BHe⁶⁺ at a bond length of 0.6: from a local energy fitted at a few configurations to a proof

An electron moves around two fixed nuclei on the z axis: A, of charge 5, at z = −0.3, and B, of charge 2, at z = 0.3. The boron nucleus is A, not B. The electron's distances are a from A and b from B. E is the ground-state energy. In atomic units, without the constant Coulomb energy between A and B,
  H = −∇²/2 + V, with V = −5/a − 2/b.
A large variational calculation gives E ≈ −15.9301 (computed), and the continuum starts at 0. The task is to prove a lower bound without a basis set.

The configurations are |a − b| ≤ 0.6 ≤ a + b. Let c = (a² + b² − 0.36)/(2ab), the cosine of the angle between the directions to A and B. The lowest state is unique and has no nodes, so it is a function of a and b. With Δ = ∇²,
  |∇a|² = 1, |∇b|² = 1, ∇a·∇b = c, Δa = 2/a, Δb = 2/b.

The local energy of φ = exp(−S) is
  W = Hφ/φ = V + ΔS/2 − |∇S|²/2.
For any state ψ of this form, integration by parts gives ⟨ψ|H − W|ψ⟩ = ∫|∇ψ − ψ∇φ/φ|²/2 ≥ 0, so E ≥ inf W (Barta's inequality). Here S must be finite inside the region. It may have cusps, but no kink across a surface, which would add a delta function to W. It is easy to choose the coefficients that maximize the lowest W on a sample of configurations, but that proves nothing, since the optimum tends to push W down wherever it is not sampled. So minimize W numerically to find a counterexample, a simple configuration where W is lower, add it to the sample, and optimize again. The coefficients are rounded one at a time, optimizing the rest again. Rounding can lower W a little. The final bound is a round number just below inf W, and its gap to E comes from the printed numbers. Where W can diverge, the constraint is that its leading coefficient is not negative. Limits are for ε → 0⁺.

Take S = αa + βb + γ ln(0.9 − a + b) + δ ln(0.3 + a + b) + η(a − b)³, for which
  ∂S/∂a = α + 3η(a − b)² + δ/(0.3 + a + b) − γ/(0.9 − a + b),
  ∂S/∂b = β − 3η(a − b)² + δ/(0.3 + a + b) + γ/(0.9 − a + b),
  ΔS = 2α/a + 6η(a − b)²/a + 2β/b − 6η(a − b)²/b + 12η(a − b) − 12ηc(a − b) + 2δ/(a(0.3 + a + b)) + 2δ/(b(0.3 + a + b)) − 2δ/(0.3 + a + b)² − 2δc/(0.3 + a + b)² − 2γ/(a(0.9 − a + b)) + 2γ/(b(0.9 − a + b)) − 2γ/(0.9 − a + b)² + 2γc/(0.9 − a + b)².
The last three terms of S were picked by scanning about 35 simple ones, with constants sized from the variational wave function. That scan already optimized S over all configurations, and proved E ≥ −15.996 with
  S = 6.058a − 0.48b + 1.272 ln(0.9 − a + b) − 0.15 ln(0.3 + a + b) − 0.04(a − b)³.
Here the coefficients are found again from a sample, and the known optimum's gap to E sets how finely to round, and when to stop.

Begin with a sample of typical configurations, drawn at random from the variational wave function and moved to the nearest points of a coarse grid:
  a = 0.4, b = 0.6 (on the side of A): W ≈ −15.833 + 2.5α + 1.6667β − 1.3085γ + 2.4162δ − 0.7η − (0.70711α + 0.2357β − 0.42855γ + 0.72524δ + 0.056569η)² − (0.66667β + 0.60606γ + 0.51282δ − 0.08η)²
  a = 0.3, b = 0.5 (on the side of A): W ≈ −20.667 + 3.3333α + 2β − 2.0937γ + 4.0771δ − 1.12η − (0.70711α − 0.04714β − 0.68568γ + 0.59997δ + 0.09051η)² − (0.70553β + 0.64139γ + 0.64139δ − 0.084664η)²
  a = 0.25, b = 0.75 (on the side of A): W ≈ −22.667 + 4α + 1.3333β − 2.0544γ + 3.0927δ + 1.12η − (0.70711α + 0.49969β − 0.14816γ + 0.9283δ + 0.15556η)² − (0.50031β + 0.35737γ + 0.38485δ − 0.37523η)²
  a = 0.14, b = 0.54 (on the side of A): W ≈ −39.42 + 7.143α + 1.852β − 4.853γ + 8.473δ − 0.6349η − (0.7071α − 0.2282β − 0.7195γ + 0.4887δ + 0.449η)² − (0.6693β + 0.5148γ + 0.6829δ − 0.3212η)²
  a = 0.34, b = 0.34 (in the midplane): W ≈ −20.588 + 2.9412α + 2.9412β − 1.9223γ + 5.5412δ − (0.70711α − 0.39392β − 1.2234γ + 0.31957δ)² − (0.58722β + 0.65246γ + 0.5992δ)²
  a = 0.3, b = 0.7 (on the side of A): W ≈ −19.524 + 3.3333α + 1.4286β − 1.747γ + 2.7613δ − 0.22857η − (0.70711α + 0.37039β − 0.25901γ + 0.82884δ + 0.16162η)² − (0.60234β + 0.46334γ + 0.46334δ − 0.28912η)²
  a = 0.42, b = 0.98 (on the side of A): W ≈ −13.946 + 2.381α + 1.0204β − 0.95832γ + 1.3283δ + 1.0906η − (0.70711α + 0.66725β − 0.027299γ + 0.80845δ + 0.037497η)² − (0.23404β + 0.1603γ + 0.13767δ − 0.22019η)²
The last was added because the fit to the others lost too much in rounding.

Round 1. The best coefficients for the sample are about η = −0.5, δ = −0.98, γ = −3.35, β = 4.007 and α = 1.8893, and the lowest W in it is then −14.963. That is above the computed E, so W must be lower somewhere else.
A counterexample is a = 0.6 + ε, b = ε (at B), where
  εW → β + 10γ/3 + 10δ/9 − 1.08η − 2.
With these coefficients that is −9.7, so W → −∞. Add it to the sample.

Round 2. The best coefficients for the sample are about η = −1.1, δ = −0.776, γ = 0.253, β = 0.831 and α = 4.892, and the lowest W in it is then −15.205. That is above the computed E, so W must be lower somewhere else.
A counterexample is a = ε, b = 0.6 + ε (at A), where
  εW → α − 2γ/3 + 10δ/9 + 1.08η − 5.
With these coefficients that is −2.3, so W → −∞. Add it to the sample.

Round 3. The best coefficients for the sample are about η = 0.054, δ = −0.177, γ = 0.675, β = 0.013 and α = 5.5884, and the lowest W in it is then −15.901. That is above the computed E, so W must be lower somewhere else.
A counterexample is a = 0.595, b = 0.005 (between A and B, on the side of B), where
  W ≈ −408.4 + 1.681α + 200β + 618.9γ + 224.1δ − 200η − (0.7071α − 0.7071β − 4.562γ + 1.477η)².
With these coefficients that is −30.0. Add it to the sample.

Round 4. The best coefficients for the sample are about η = 0.049, δ = −0.176, γ = 0.704, β = −0.012 and α = 5.612, and the lowest W in it is then −15.904. That is above the computed E, so W must be lower somewhere else.
A counterexample is a = 0.58, b = 0.02 (between A and B, on the side of B), where
  W ≈ −108.62 + 1.7241α + 50β + 124.69γ + 57.471δ − 38.698η − (0.70711α − 0.70711β − 4.1595γ + 1.3305η)².
With these coefficients that is −25.02. Add it to the sample.

Round 5. The best coefficients for the sample are about η = 0.032, δ = −0.173, γ = 0.8, β = −0.0927 and α = 5.691, and the lowest W in it is then −15.914. That is above the computed E, so W must be lower somewhere else.
A counterexample is a = 0.55, b = 0.05 (between A and B, on the side of B), where
  W ≈ −49.09 + 1.818α + 20β + 32.95γ + 24.24δ − 7.636η − (0.7071α − 0.7071β − 3.536γ + 1.061η)².
With these coefficients that is −20.35. Add it to the sample.

Round 6. The best coefficients for the sample are about η = 0.001, δ = −0.168, γ = 0.978, β = −0.241 and α = 5.838, and the lowest W in it is then −15.933.
A counterexample is a = 0.5, b = 0.1 (between A and B, on the side of B), where
  W ≈ −30 + 2α + 10β + 8γ + 13.33δ + 0.96η − (0.7071α − 0.7071β − 2.828γ + 0.6788η)².
With these coefficients that is −17.50. Add it to the sample.

Round 7. The best coefficients for the sample are about η = −0.037, δ = −0.16, γ = 1.22, β = −0.44 and α = 6.0311, and the lowest W in it is then −15.971.
A counterexample is a = 0.45, b = 0.15 (between A and B, on the side of B), where
  W ≈ −24.444 + 2.2222α + 6.6667β + 1.8519γ + 9.8765δ + 2.4η − (0.70711α − 0.70711β − 2.357γ + 0.38184η)².
With these coefficients that is −16.228. Add it to the sample.

Round 8. The best coefficients for the sample are about η = −0.046, δ = −0.14, γ = 1.29, β = −0.508 and α = 6.0653, and the lowest W in it is then −15.991.
A counterexample is a = 0.1, b = 0.7 (on the axis, on the side of A), where
  W ≈ −52.857 + 10α + 1.4286β − 5.7143γ + 8.7367δ + 9.2571η − (0.70711α + 0.70711β + 1.2856δ)².
With these coefficients that is −16.010. Add it to the sample.

Round 9. The best coefficients for the sample are about η = −0.047, δ = −0.15, γ = 1.3, β = −0.5078 and α = 6.0841, and the lowest W in it is then −15.990.
A counterexample is a = 0.15, b = 0.45 (between A and B, on the side of A), where
  W ≈ −37.778 + 6.6667α + 2.2222β − 5.0926γ + 9.8765δ − 2.4η − (0.70711α − 0.70711β − 1.1785γ + 0.38184η)².
With these coefficients that is −16.014. Add it to the sample.

Round 10. The best coefficients for the sample are about η = −0.04, δ = −0.146, γ = 1.274, β = −0.486 and α = 6.055, and the lowest W in it is then −15.992.
No configuration is much lower now. With S = 6.055a − 0.486b + 1.274 ln(0.9 − a + b) − 0.146 ln(0.3 + a + b) − 0.04(a − b)³, the inequality W ≥ −15.998, with its denominators cleared, was verified rigorously for all configurations by Bernstein subdivision. That proves E ≥ −15.998, which leaves a gap of 0.068 to the computed E. This bound is worse than the −15.996 that the scan had already proved. Without rounding, the lowest W in the sample could reach −15.991 (computed). So no coefficients can give more than about that, and the rest of the gap needs more terms.